Is there a complete gap above band 2 of a square lattice with plane group p4gm?

An atom in the infinite continuum has H = −∇² + V with

V = −8 (cos 2x + cos 2y) + 6 (sin 4x sin y − sin x sin 4y).

Lengths are in units of a/2π and energies of (2πħ/a)²/2m, for a square of side a. Reciprocal vectors G = (h, j) have integer entries, and |G|² = h² + j². Bound Δ = min E₃(k) − max E₂(k), over the whole Brillouin zone of the primitive cell.

Bounds are rounded outwards (lower ones down, upper ones up), and squared distances are rounded up. Percentages and bounds on Δ come from the printed numbers, unless marked “before rounding” or “by slope”.

Term by term V ≥ −(8×2 + 6×2) = −28, and subdividing the cell proves V ≥ v = −16.6. Treated as separate oscillators (uncertified), the wells give Δ ≈ 1.3.

well at (in units of π) | per primitive cell | V | curvatures κ | quanta √(2κ) | lowest level
(0.92, 0.08) | 4 | −16.5 | 28.6, 73.5 | 7.56, 12.1 | −6.7
(0, 0) | 2 | −16.0 | 32.0, 32.0 | 8.00, 8.00 | −8.0
(0.33, 0.67) | 4 | −1.0 | 43.2, 71.2 | 9.30, 11.9 | 9.6

Symmetry and time reversal leave 1/8 of the zone, a triangle with corners Γ = (0, 0), X = (1/2, 0) and M = (1/2, 1/2), where |k|² ≤ 1/2. Plane waves up to a cutoff give upper bounds. On the rest H(k) ≥ d(G) = (|G| − |k|max)² − 16.6. If every d exceeds −8.5, subtracting Σ V|G⟩⟨G|V/(d + 8.5) over them (Schur) gives a lower matrix, whose levels below −8.5 are lower bounds at every k. Where a coarse search puts the edges, the two matrices give:

G² up to | waves | least d | E₂ at M | E₃ at (1/2, 2/5)
2 | 9 | (√4 − 0.707)² − 16.6 ≈ −14.9 | ≤ −2.623, no lower bound | ≤ −2.669, no lower bound
5 | 21 | (√8 − 0.707)² − 16.6 ≈ −12.1 | ≤ −6.792, no lower bound | ≤ −6.071, no lower bound
13 | 45 | (√16 − 0.707)² − 16.6 ≈ −5.8 | [−11.925, −8.232] | [−10.965, −8.149]
29 | 97 | (√32 − 0.707)² − 16.6 ≈ 7.9 | [−8.968, −8.800] | [−8.668, −8.585]
53 | 177 | (√58 − 0.707)² − 16.6 ≈ 31.1 | [−8.9106, −8.9033] | [−8.6246, −8.6217]
90 | 293 | (√97 − 0.707)² − 16.6 ≈ 67.0 | [−8.90863, −8.90850] | [−8.623444, −8.623396]

With 293 waves, the symmetry points and corners show that Δ ≤ −8.623 + 8.909 = 0.286:

k | levels for V = 0 | lower bands, roughly | E₂ | E₃
Γ | 0, 1 (×4) | −8.91 | [−8.909, −8.908] | [−8.624, −8.623]
X | 1/4 (×2), 5/4 (×4) | −8.91 | [−8.910, −8.909] | [−8.623, −8.622]
M | 1/2 (×4) | −8.91 | [−8.909, −8.908] | [−8.624, −8.623]

In between, use that H(k) − |k|² is affine in k. Cut the domain into six cells and freeze the two lowest states of each centre. Their top Ritz value is at least E₂ and convex in k, so the corners prove E₂ ≤ −8.873:

corners | top Ritz value there
Γ, (1/4, 0), (1/4, 1/4) | −8.873, −8.894, −8.873
(1/4, 0), X, (1/4, 1/4) | −8.894, −8.874, −8.873
(1/4, 1/4), (3/8, 1/8), (1/2, 1/4) | −8.891, −8.901, −8.891
(1/4, 1/4), (1/2, 1/4), (3/8, 3/8) | −8.891, −8.891, −8.901
(3/8, 1/8), X, (1/2, 1/4) | −8.901, −8.891, −8.891
(3/8, 3/8), (1/2, 1/4), M | −8.901, −8.891, −8.891

For E₃, cut the domain afresh, and in each cell add to the lower matrix a large multiple of the projector on the centre's two lowest states. That has rank two, so the least eigenvalue μ is still at most E₃. For any point c, μ − |k − c|² is concave in k, so its least value at the corners bounds the whole cell. With rounded entries this gives E₃ ≥ −8.656:

corners | μ there | c | squared distance to c | least difference
Γ, (1/4, 0), (1/8, 1/8) | −8.624, −8.624, −8.624 | (0.12, 0) | 0.015, 0.017, 0.016 | −8.641
(1/8, 1/8), (1/4, 0), (1/4, 1/4) | −8.624, −8.624, −8.624 | (0.25, 0.12) | 0.016, 0.015, 0.017 | −8.641
(1/4, 0), X, (1/4, 1/4) | −8.624, −8.623, −8.624 | (0.37, 0.12) | 0.029, 0.032, 0.032 | −8.656
(1/4, 1/4), X, (1/2, 1/4) | −8.624, −8.623, −8.624 | (0.38, 0.13) | 0.032, 0.032, 0.029 | −8.656
(1/4, 1/4), (1/2, 1/4), (3/8, 3/8) | −8.624, −8.624, −8.624 | (0.38, 0.25) | 0.017, 0.015, 0.016 | −8.641
(3/8, 3/8), (1/2, 1/4), M | −8.624, −8.624, −8.624 | (0.5, 0.38) | 0.016, 0.017, 0.015 | −8.641

Conversely, E₂ ≥ −8.90849 at Γ and E₃ ≤ −8.62346 at M, so Δ ≤ 0.28503. The slack is the distance to that, as a share of its size. Now bisect the worst cell repeatedly, each half keeping its parent's bound if that is better. Here the corner values and distances aren't rounded. For comparison, the last column uses only that √(E + 16.6) has slope at most 1 in k, with at least as many cells.

cells | max E₂ ≤ | min E₃ ≥ | Δ ≥ | slack | time | Δ ≥, by slope
1 + 1 | −8.769 | −8.750 | 0.019 | 93% | 53 ms | −3.887
6 + 6 | −8.873 | −8.655 | 0.218 | 24% | 0.4 s | −1.801
24 + 24 | −8.899 | −8.632 | 0.267 | 6.3% | 1.5 s | −0.758
100 + 100 | −8.9063 | −8.6253 | 0.2810 | 1.4% | 6.5 s | −0.237
400 + 400 | −8.90800 | −8.62381 | 0.28419 | 0.29% | 35 s | 0.024
1600 + 1600 | −8.90838 | −8.62352 | 0.28486 | 0.060% | 120 s | 0.154

So 0.28486 ≤ Δ ≤ 0.28503, and the gap is complete. Before rounding, the cutoff's uncertainty in the two levels behind the upper bound makes up 76% of this interval. The cells that could still hold the edges are too spread out to locate them. The oscillator estimate is about 4.6 times the gap.

The same proof at other depths gives:

V scaled by | max E₂ | min E₃ | Δ
0.25 | [−0.606, −0.605] | [−0.646, −0.645] | [−0.041, −0.039]
0.5 | [−3.035, −3.034] | [−2.969, −2.968] | [0.065, 0.067]
0.75 | [−5.864, −5.862] | [−5.697, −5.695] | [0.165, 0.169]
1 | [−8.90849, −8.90838] | [−8.62352, −8.62346] | [0.28486, 0.28503]

The gap opens between 0.25 and 0.5 times this depth.